The cost of spin 33/2 in Ba¹³⁺

In atomic units and in the continuum, 43 electrons around a fixed charge 56 have H = Σ (pᵢ²/2 − 56/rᵢ) + Σ 1/rᵢⱼ, with 903 pairs. E is the lowest energy, and E′ the lowest with 38 spins up and 5 down (total spin at least 33/2). Bound Δ = E′ − E.

Final and intermediate bounds are rounded outwards (lower ones down, upper ones up), with their coefficients rounded in the safe direction. Percentages come from the printed numbers.

1. Bare shells. Each spin has n² places at −1568/n². Freely filled, the shells hold 2, 8, 18, 15. At spin 33/2 they hold 1, 4, 9, 16, 8 up and 1, 4 down. Without repulsion,
E ≥ −1568·(2 + 8/4 + 18/9 + 15/16) = −10878,
E′ ≥ −1568·(2 + 8/4 + 9/9 + 16/16 + 8/25) ≥ −9910.

2. Screened shells. Let v = δ/(e^(δr) − 1). Lowering the centrifugal 1/r² to v² + δv makes −56v solvable (Eckart), with levels −(56/n − nδ/2)²/2 for all ℓ < n. Once n²δ ≥ 112 a level counts as 0, which is higher. The two fillings give at least
S = −(56 − δ/2)² − 4(28 − δ)² − 9(56/3 − 3δ/2)² − (15/2)(14 − 2δ)² = −10878 + 1204δ − 109δ²/2;
S′ = −(56 − δ/2)² − 4(28 − δ)² − (9/2)(56/3 − 3δ/2)² − 8(14 − 2δ)² = −9408 + 980δ − 371δ²/8, if δ ≥ 4.48, which unbinds n = 5 and leaves 8 of the 43 at zero energy.
A cloud with potential Q(1/r − v) turns p²/2 − 56/r into Q/56 of the screened operator plus 1 − Q/56 of the bare one, and each is filled separately.

3. Onsager's inequality. The kernel (1 − e^(−μr))/r < 1/r is positive definite, and completing its square about a potential u(r)/r with u(0) = 0 gives Σ 1/rᵢⱼ ≥ Σ u(rᵢ)/rᵢ − ½∫(u′² + u″²/μ²)dr − 43μ/2. For u = Q(1 − rv) the integral term is Q²(δ + δ³/(5μ²))(15 − π²)/36, and (15 − π²)/36 < 1/7. Here and below, the rows show each energy's best Q from a scan of integers, and one other.
Q = 43, μ = 1.7δ: E ≥ (43/56)S − (13/56)·10878 − (1849/7 + 1849/(35·1.7²) + 43·1.7/2)δ ≥ −10878 + 605.5δ − 41.85δ², at least −8688 for δ = 7.2.
Q = 49, μ = 1.9δ: E ≥ (7/8)S − (1/8)·10878 − (2401/7 + 2401/(35·1.9²) + 43·1.9/2)δ ≥ −10878 + 650.6δ − 47.69δ², at least −8660 for δ = 6.8.
Q = 43, μ = 1.7δ: E′ ≥ (43/56)S′ − (13/56)·9910 − (1849/7 + 1849/(35·1.7²) + 43·1.7/2)δ ≥ −9525 + 433.5δ − 35.61δ², at least −8206 for δ = 6.1.
Q = 47, μ = 1.8δ: E′ ≥ (47/56)S′ − (9/56)·9910 − (2209/7 + 2209/(35·1.8²) + 43·1.8/2)δ ≥ −9489 + 448.7δ − 38.93δ², at least −8197 for δ = 5.8.

4. Trial states. For this bound, take the fillings 1s² 2p⁶ 2s² 3d¹⁰ 3s² 3p⁶ 4f¹⁴ 4s¹ and 1s² 2p⁶ 2s² 3d⁵ 3s¹ 3p³ 4f⁷ 4s¹ 4p³ 4d⁵ 5g⁸, which needn't be the atom's own. Average over determinants and drop exchange. By Newton's theorem each pair repels by at most ⟨1/r⟩ of its later member, so each subshell sees a point charge Z* and can be hydrogenic. Within a nodeless one there is a further factor 1 − C(4n, 2n)/16ⁿ, at most 5/8 for 1s, 0.73 for 2p, 0.78 for 3d, 0.81 for 4f and 0.83 for 5g. Some combination of hydrogenic 3d and 4d is orthogonal to the 3d already chosen, and serves as 4d with energy at most −Z*²/32; likewise for 2s, 3s, 3p, 4s and 4p.
1s²: Z* = 56 − 5/16 = 55.6875, energy −2·55.6875²/2 ≤ −3101
2p⁶: Z* = 56 − 2 − 2.5·0.73 = 52.175, energy −6·52.175²/8 ≤ −2041
2s²: Z* = 56 − 8 − 0.5 = 47.5, energy −2·47.5²/8 ≤ −564
3d¹⁰: Z* = 56 − 10 − 4.5·0.78 = 42.49, energy −10·42.49²/18 ≤ −1003
3s²: Z* = 56 − 20 − 0.5 = 35.5, energy −2·35.5²/18 ≤ −140
3p⁶: Z* = 56 − 22 − 2.5 = 31.5, energy −6·31.5²/18 ≤ −330
4f¹⁴: Z* = 56 − 28 − 6.5·0.81 = 22.735, energy −14·22.735²/32 ≤ −226
4s¹: Z* = 56 − 42 = 14, energy −14²/32 ≤ −6.1
The sum is −7411.1, and rounding up, E ≤ −7411.
1s²: Z* = 56 − 5/16 = 55.6875, energy −2·55.6875²/2 ≤ −3101
2p⁶: Z* = 56 − 2 − 2.5·0.73 = 52.175, energy −6·52.175²/8 ≤ −2041
2s²: Z* = 56 − 8 − 0.5 = 47.5, energy −2·47.5²/8 ≤ −564
3d⁵ (5↑, 0↓): Z* = 56 − 10 − 2·0.78 = 44.44, energy −5·44.44²/18 ≤ −548
3s¹ (1↑, 0↓): Z* = 56 − 15 = 41, energy −41²/18 ≤ −93
3p³ (3↑, 0↓): Z* = 56 − 16 − 1 = 39, energy −3·39²/18 ≤ −253
4f⁷ (7↑, 0↓): Z* = 56 − 19 − 3·0.81 = 34.57, energy −7·34.57²/32 ≤ −261
4s¹ (1↑, 0↓): Z* = 56 − 26 = 30, energy −30²/32 ≤ −28
4p³ (3↑, 0↓): Z* = 56 − 27 − 1 = 28, energy −3·28²/32 ≤ −73
4d⁵ (5↑, 0↓): Z* = 56 − 30 − 2 = 24, energy −5·24²/32 = −90
5g⁸ (8↑, 0↓): Z* = 56 − 35 − 3.5·0.83 = 18.095, energy −8·18.095²/50 ≤ −52
The sum gives E′ ≤ −7104.

Result: Δ ≥ 7411 − 8197 = −786 and Δ ≤ 8660 − 7104 = 1556. The first says less than the trivial Δ ≥ 0, so these bounds don't exclude spin 33/2 from the ground state. The interval from 0 to 1556 is 161% as wide as the bare value of Δ, which step 1 puts at 10878 − 9910 = 968. A numerical mean field gives −7829 and −7431, so Δ ≈ 398 (uncertified).

Second case. The cost of spin 21/2 in Tb²²⁺. 43 electrons around a fixed charge 65 have H = Σ (pᵢ²/2 − 65/rᵢ) + Σ 1/rᵢⱼ, with 903 pairs. E is the lowest energy, and E′ the lowest with 32 spins up and 11 down (total spin at least 21/2).

1. Bare shells. Each spin has n² places at −4225/(2n²). Freely filled, the shells hold 2, 8, 18, 15. At spin 21/2 they hold 1, 4, 9, 16, 2 up and 1, 4, 6 down. Without repulsion,
E ≥ −(4225/2)·(2 + 8/4 + 18/9 + 15/16) = −468975/32 ≥ −14656,
E′ ≥ −(4225/2)·(2 + 8/4 + 15/9 + 16/16 + 2/25) = −42757/3 ≥ −14253.

2. Screened shells. The two fillings give at least
S = −(65 − δ/2)² − 4(65/2 − δ)² − 9(65/3 − 3δ/2)² − (15/2)(65/4 − 2δ)² = −468975/32 + 2795δ/2 − 109δ²/2;
S′ = −(65 − δ/2)² − 4(65/2 − δ)² − (15/2)(65/3 − 3δ/2)² − 8(65/4 − 2δ)² = −42250/3 + 2665δ/2 − 425δ²/8, if δ ≥ 5.2, which unbinds n = 5 and leaves 2 of the 43 at zero energy.

3. Onsager's inequality. The kernel (1 − e^(−μr))/r < 1/r is positive definite, and completing its square about a potential u(r)/r with u(0) = 0 gives Σ 1/rᵢⱼ ≥ Σ u(rᵢ)/rᵢ − ½∫(u′² + u″²/μ²)dr − 43μ/2.
Q = 43, μ = 1.7δ: E ≥ (43/65)S − (22/65)·14656 − (1849/7 + 1849/(35·1.7²) + 43·1.7/2)δ ≥ −14656 + 605.5δ − 36.06δ², at least −12115 for δ = 8.4.
Q = 49, μ = 1.9δ: E ≥ (49/65)S − (16/65)·14656 − (2401/7 + 2401/(35·1.9²) + 43·1.9/2)δ ≥ −14656 + 650.6δ − 41.09δ², at least −12081 for δ = 7.9.
Q = 43, μ = 1.7δ: E′ ≥ (43/65)S′ − (22/65)·14253 − (1849/7 + 1849/(35·1.7²) + 43·1.7/2)δ ≥ −14141 + 562.5δ − 35.15δ², at least −11891 for δ = 8.
Q = 48, μ = 1.8δ: E′ ≥ (48/65)S′ − (17/65)·14253 − (2304/7 + 2304/(35·1.8²) + 43·1.8/2)δ ≥ −14128 + 595.8δ − 39.24δ², at least −11867 for δ = 7.6.

4. Trial states.
1s²: Z* = 65 − 5/16 = 64.6875, energy −2·64.6875²/2 ≤ −4184
2p⁶: Z* = 65 − 2 − 2.5·0.73 = 61.175, energy −6·61.175²/8 ≤ −2806
2s²: Z* = 65 − 8 − 0.5 = 56.5, energy −2·56.5²/8 ≤ −798
3d¹⁰: Z* = 65 − 10 − 4.5·0.78 = 51.49, energy −10·51.49²/18 ≤ −1472
3s²: Z* = 65 − 20 − 0.5 = 44.5, energy −2·44.5²/18 ≤ −220
3p⁶: Z* = 65 − 22 − 2.5 = 40.5, energy −6·40.5²/18 ≤ −546
4f¹⁴: Z* = 65 − 28 − 6.5·0.81 = 31.735, energy −14·31.735²/32 ≤ −440
4s¹: Z* = 65 − 42 = 23, energy −23²/32 ≤ −16
The sum gives E ≤ −10482.
1s²: Z* = 65 − 5/16 = 64.6875, energy −2·64.6875²/2 ≤ −4184
2p⁶: Z* = 65 − 2 − 2.5·0.73 = 61.175, energy −6·61.175²/8 ≤ −2806
2s²: Z* = 65 − 8 − 0.5 = 56.5, energy −2·56.5²/8 ≤ −798
3d¹⁰: Z* = 65 − 10 − 4.5·0.78 = 51.49, energy −10·51.49²/18 ≤ −1472
3s²: Z* = 65 − 20 − 0.5 = 44.5, energy −2·44.5²/18 ≤ −220
3p³ (3↑, 0↓): Z* = 65 − 22 − 1 = 42, energy −3·42²/18 = −294
4f⁷ (7↑, 0↓): Z* = 65 − 25 − 3·0.81 = 37.57, energy −7·37.57²/32 ≤ −308
4s¹ (1↑, 0↓): Z* = 65 − 32 = 33, energy −33²/32 ≤ −34
4p³ (3↑, 0↓): Z* = 65 − 33 − 1 = 31, energy −3·31²/32 ≤ −90
4d⁵ (5↑, 0↓): Z* = 65 − 36 − 2 = 27, energy −5·27²/32 ≤ −113
5g² (2↑, 0↓): Z* = 65 − 41 − 0.5·0.83 = 23.585, energy −2·23.585²/50 ≤ −22
The sum gives E′ ≤ −10341.

Result: Δ ≥ 10482 − 11867 = −1385 and Δ ≤ 12081 − 10341 = 1740. The first says less than the trivial Δ ≥ 0, so these bounds don't exclude spin 21/2 from the ground state. The interval from 0 to 1740 is 432% as wide as the bare value of Δ, which step 1 puts at 14656 − 14253 = 403. A numerical mean field gives −11029 and −10822, so Δ ≈ 207 (uncertified).